A negative trion: a lower bound from the local energy, built term by term

Particles 1, 2 and 3 move with masses 1, 1 and 2 and charges −1, −1 and 1, and their centre of mass is at rest. The distances of 1 and 2 from 3 are a and b, and from each other u. Throughout, ∇² stands for Σ∇ᵢ²/mᵢ and ∇f·∇g for Σ∇ᵢf·∇ᵢg/mᵢ, summed over the moving particles. E is the ground-state energy. In units with ħ = 1, in which the Coulomb energy of unit charges at unit distance is 1,
  H = −∇²/2 + V, with V = −1/a − 1/b + 1/u.
A large variational calculation gives E ≈ −0.34837 (computed), and the continuum starts at −1/3. The task is to prove a lower bound without a basis set.

The configurations are |a − b| ≤ u ≤ a + b. The cosines of the triangle's angles at 1, 2 and 3 are c₁ = (a² + u² − b²)/(2au), c₂ = (b² + u² − a²)/(2bu) and c = (a² + b² − u²)/(2ab). The lowest state is unique and has no nodes, so it is a function of a, b and u that is symmetric in a and b. With Δ = ∇²,
  |∇a|² = 3/2, |∇b|² = 3/2, |∇u|² = 2, ∇a·∇b = c/2, ∇a·∇u = c₁, ∇b·∇u = c₂, Δa = 3/a, Δb = 3/b, Δu = 4/u.

The local energy of φ = exp(−S) is
  W = Hφ/φ = V + ΔS/2 − |∇S|²/2.
For any state ψ of this form, integration by parts gives ⟨ψ|H − W|ψ⟩ = ∫|∇ψ − ψ∇φ/φ|²/2 ≥ 0, so E ≥ inf W (Barta's inequality). Here S must be finite inside the region. It may have cusps, but no kink across a surface, which would add a delta function to W. W is concave in the coefficients of S, so optimizing them is a convex problem with one constraint for each configuration, and only a few constraints are active. Adding a multiple of f to S changes W at the rate Δf/2 − ∇S·∇f. It can raise the best bound by at most its coefficient times the sum of these rates, weighted by the active constraints' Lagrange multipliers. Limits are for ε → 0⁺. Where W diverges, the constraint is that its leading coefficient is not negative, and the rates are those of that coefficient. The rates use the printed coefficients. Multipliers and optimized values are only computed. The multipliers add up to 1, apart from those where W diverges, and negligible ones are left out. “Proved” means that W ≥ the bound, with its denominators cleared, was verified rigorously for all configurations by Bernstein subdivision. Proved bounds are rounded down, and the gaps and their percentages come from the bounds and E as printed.

Start with S = α(a + b) + βu, for which
  W = (3α − 2)/(2a) + (3α − 2)/(2b) + (2β + 1)/u − 3α²/2 − β² − α²c/2 − αβc₁ − αβc₂.
With β = 0 and α = 0.67, E ≥ −0.9 is proved, which leaves a gap of 0.55 to the computed E.
At the optimum, the active constraints are:
  (1) a = 1/ε + 5, b = 5, u = 1/ε (particle 1 far away, in line on the same side of 3): W → −2α² − β² + 0.3α − 0.2, multiplier 1
  (2) a = 5 + ε, b = ε, u = 5 (particle 2 at 3, in line on the same side of 3): εW → 3α/2 − 1, multiplier 1.6
Constraint (1) lies on a = 1/ε + b, u = 1/ε, where
  W → (3α − 2)/(2b) − 2α² − β².

Each new term comes from a scan of simple ones, with constants sized from the variational wave function. Every candidate in turn is added, with all the coefficients roughly optimized, and one is picked by how much of the gap it closes, with a penalty for a long Δf. The other candidates shown are sampled afterwards, favouring those that gain, but leaving out any that beat it or nearly tie. Pairs of the candidates shown are tried too, though some may be skipped. A pair is kept only if it looks clearly better than those tried that include the term picked and have no tiny coefficient. The search also tries dropping a term that it added earlier, or changing any constant in it. These tries are reported only when they are adopted.

Round 1. About 100 candidates are tried for a term γf, including these:
  f = a²/(10 + a) + b²/(10 + b), Δf = 9/(10 + a) − 9a/(10 + a)² + 3a²/(10 + a)³ + 9/(10 + b) − 9b/(10 + b)² + 3b²/(10 + b)³.
  f = abu/(20 + a + b + u)³.
  f = ln(5 + (a − u)²) + ln(5 + (b − u)²).
Two more from the sample are left out, because their weighted sums of rates are unreliable.
With all the coefficients optimized again:
  f | rates at (1), (2) | weighted sum | best γ | bound
  a²/(10 + a) + b²/(10 + b) | −1.9, 0 | −1.9 | −0.76 | −0.48
  abu/(20 + a + b + u)³ | 0, 0.0014 | 0.0022 | no gain (meaning under about 1% of what is left to gain)
  ln(5 + (a − u)²) + ln(5 + (b − u)²) | −0.48, −0.5 | −1.3 | no gain
Keep a²/(10 + a) + b²/(10 + b), so that S = α(a + b) + βu + γ(a²/(10 + a) + b²/(10 + b)).
With γ = −0.8, β = 0.07 and α = 0.8, E ≥ −0.479 is proved, which leaves a gap of 0.13.
At the optimum, the active constraints are:
  (1) a = 5.68, b = 1.04, u = 5.16 (55° apart as seen from 3): multiplier 0.82
  (2) a = 1/ε + 1.1, b = 1.1, u = 1/ε + 2.2 (particle 1 far away, in line on opposite sides of 3): multiplier 0.18
Constraint (2) lies on a = 1/ε + 0.5ℓ, b = 0.5ℓ, u = 1/ε + ℓ for some ℓ, where
  W → (3α − 2)/ℓ + 9γ/(2(10 + 0.5ℓ)) − 9γℓ/(4(10 + 0.5ℓ)²) + 3γℓ²/(8(10 + 0.5ℓ)³) − (α + β + γ/2 + γℓ/(2(10 + 0.5ℓ)) − γℓ²/(8(10 + 0.5ℓ)²))² − (γ − γℓ/(10 + 0.5ℓ) + 0.25γℓ²/(10 + 0.5ℓ)²)²/2.

Round 2. About 100 candidates are tried for a term δf, including these:
  f = (a − b)²/(30 + a + b)³, Δf = 6(a − b)/(a(30 + a + b)³) − 6(a − b)/(b(30 + a + b)³) + 2(3 − c)/(30 + a + b)³ − 9(a − b)²/(a(30 + a + b)⁴) − 9(a − b)²/(b(30 + a + b)⁴) + 12(3 + c)(a − b)²/(30 + a + b)⁵.
  f = ln(30 + a + u) + ln(30 + b + u), Δf = 3/(a(30 + a + u)) + 4/(u(30 + a + u)) − (7 + 4c₁)/(2(30 + a + u)²) + 3/(b(30 + b + u)) + 4/(u(30 + b + u)) − (7 + 4c₂)/(2(30 + b + u)²).
  f = (a − b)²/(3 + a + b), Δf = 6(a − b)/(a(3 + a + b)) − 6(a − b)/(b(3 + a + b)) + 2(3 − c)/(3 + a + b) − 3(a − b)²/(a(3 + a + b)²) − 3(a − b)²/(b(3 + a + b)²) + 2(3 + c)(a − b)²/(3 + a + b)³.
  f = b²/(10 + a + u)² + a²/(10 + b + u)².
  f = (a − u)²/(30 + a + u) + (b − u)²/(30 + b + u).
  f = ab/(a + b + u), Δf = 3a/(b(a + b + u)) + 3b/(a(a + b + u)) + c/(a + b + u) − a(6 + c + 2c₂)/(a + b + u)² − 4ab/(u(a + b + u)²) − b(6 + c + 2c₁)/(a + b + u)² + 2ab(5 + c + 2c₁ + 2c₂)/(a + b + u)³.
  f = ln(10 + a + u) + ln(10 + b + u), Δf = 3/(a(10 + a + u)) + 4/(u(10 + a + u)) − (7 + 4c₁)/(2(10 + a + u)²) + 3/(b(10 + b + u)) + 4/(u(10 + b + u)) − (7 + 4c₂)/(2(10 + b + u)²).
With all the coefficients optimized again:
  f | rates at (1), (2) | weighted sum | best δ | bound
  (a − b)²/(30 + a + b)³ | −0.00010, 0 | −0.000082 | −430 | −0.451
  ln(30 + a + u) + ln(30 + b + u) | 0.0072, 0 | 0.0059 | no gain
  (a − b)²/(3 + a + b) | −0.48, −0.70 | −0.52 | −0.090 | −0.446
  b²/(10 + a + u)² + a²/(10 + b + u)² | −0.022, 0 | −0.018 | −2.4 | −0.451
  (a − u)²/(30 + a + u) + (b − u)²/(30 + b + u) | 0.087, −1.7 | −0.23 | −0.013 | −0.474
  ab/(a + b + u) | 0.11, 0.16 | 0.12 | 0.60 | −0.421
  ln(10 + a + u) + ln(10 + b + u) | 0.013, 0 | 0.011 | no gain
Keep ab/(a + b + u), so that S = α(a + b) + βu + γ(a²/(10 + a) + b²/(10 + b)) + δab/(a + b + u).
With δ = 0.6, γ = −0.3, β = 0.08 and α = 0.47, E ≥ −0.423 is proved, which leaves a gap of 0.075.
At the optimum, the active constraints are:
  (1) a = 7.61, b = 1.34, u = 7.12 (64° apart as seen from 3): multiplier 0.78
  (2) a = 1.3, b = 1.3, u = 2.6 (in line on opposite sides of 3): multiplier 0.22
Constraint (2) lies on a = 0.5u, b = 0.5u, where
  W = (12α + 4β + δ − 6)/(2u) + 9γ/(10 + 0.5u) − 9γu/(2(10 + 0.5u)²) + 3γu²/(4(10 + 0.5u)³) − (α + β + δ/8 + γu/(10 + 0.5u) − γu²/(4(10 + 0.5u)²))².

Round 3. About 100 candidates are tried for a term ηf, including these:
  f = ab/(a + b), Δf = (3a⁴ + a³b + ab³ − abu² + 3b⁴)/(ab(a + b)³).
  f = a²/(5 + a + b + u) + b²/(5 + a + b + u).
  f = (a − u)²/(3 + a + u)² + (b − u)²/(3 + b + u)².
  f = 1/(20 + a + b + u), Δf = −3/(a(20 + a + b + u)²) − 3/(b(20 + a + b + u)²) − 4/(u(20 + a + b + u)²) + 2(5 + c + 2c₁ + 2c₂)/(20 + a + b + u)³.
One more from the sample is left out, because its weighted sum of rates is unreliable.
With all the coefficients optimized again:
  f | rates at (1), (2) | weighted sum | best η | bound
  ab/(a + b) | −0.074, −0.088 | −0.077 | −0.29 | −0.402
  a²/(5 + a + b + u) + b²/(5 + a + b + u) | −0.19, 0.50 | −0.038 | −0.25 | −0.416
  (a − u)²/(3 + a + u)² + (b − u)²/(3 + b + u)² | 0.037, −0.036 | 0.021 | 0.72 | −0.412
  1/(20 + a + b + u) | 0.00038, −0.00082 | 0.00012 | 20 | −0.420
Keep ab/(a + b), so that S = α(a + b) + βu + γ(a²/(10 + a) + b²/(10 + b)) + δab/(a + b + u) + ηab/(a + b).
With η = −0.3, δ = 1.13, γ = −0.4, β = 0.056 and α = 0.472, E ≥ −0.404 is proved, which leaves a gap of 0.056.

So far, S = 0.472(a + b) + 0.056u − 0.4(a²/(10 + a) + b²/(10 + b)) + 1.13ab/(a + b + u) − 0.3ab/(a + b)
gives E ≥ −0.404. The gap is 10% of the first one, and 370% of the binding energy. Optimized, all the terms give −0.402, and leaving out one that was added earlier would give:
  without a²/(10 + a) + b²/(10 + b): −0.57
  without ab/(a + b + u): −0.446

The search went further. Those steps are left out, as each gained little or was not proved, but they did lead to a better bound. The best one proved is E ≥ −0.399, which leaves a gap of 0.051, and comes from
  S = 0.409(a + b) + 0.07u − 0.65(a²/(10 + a) + b²/(10 + b)) + 1.07ab/(a + b + u) − 0.25ab/(a + b) + 0.3(a²/(5 + a) + b²/(5 + b)).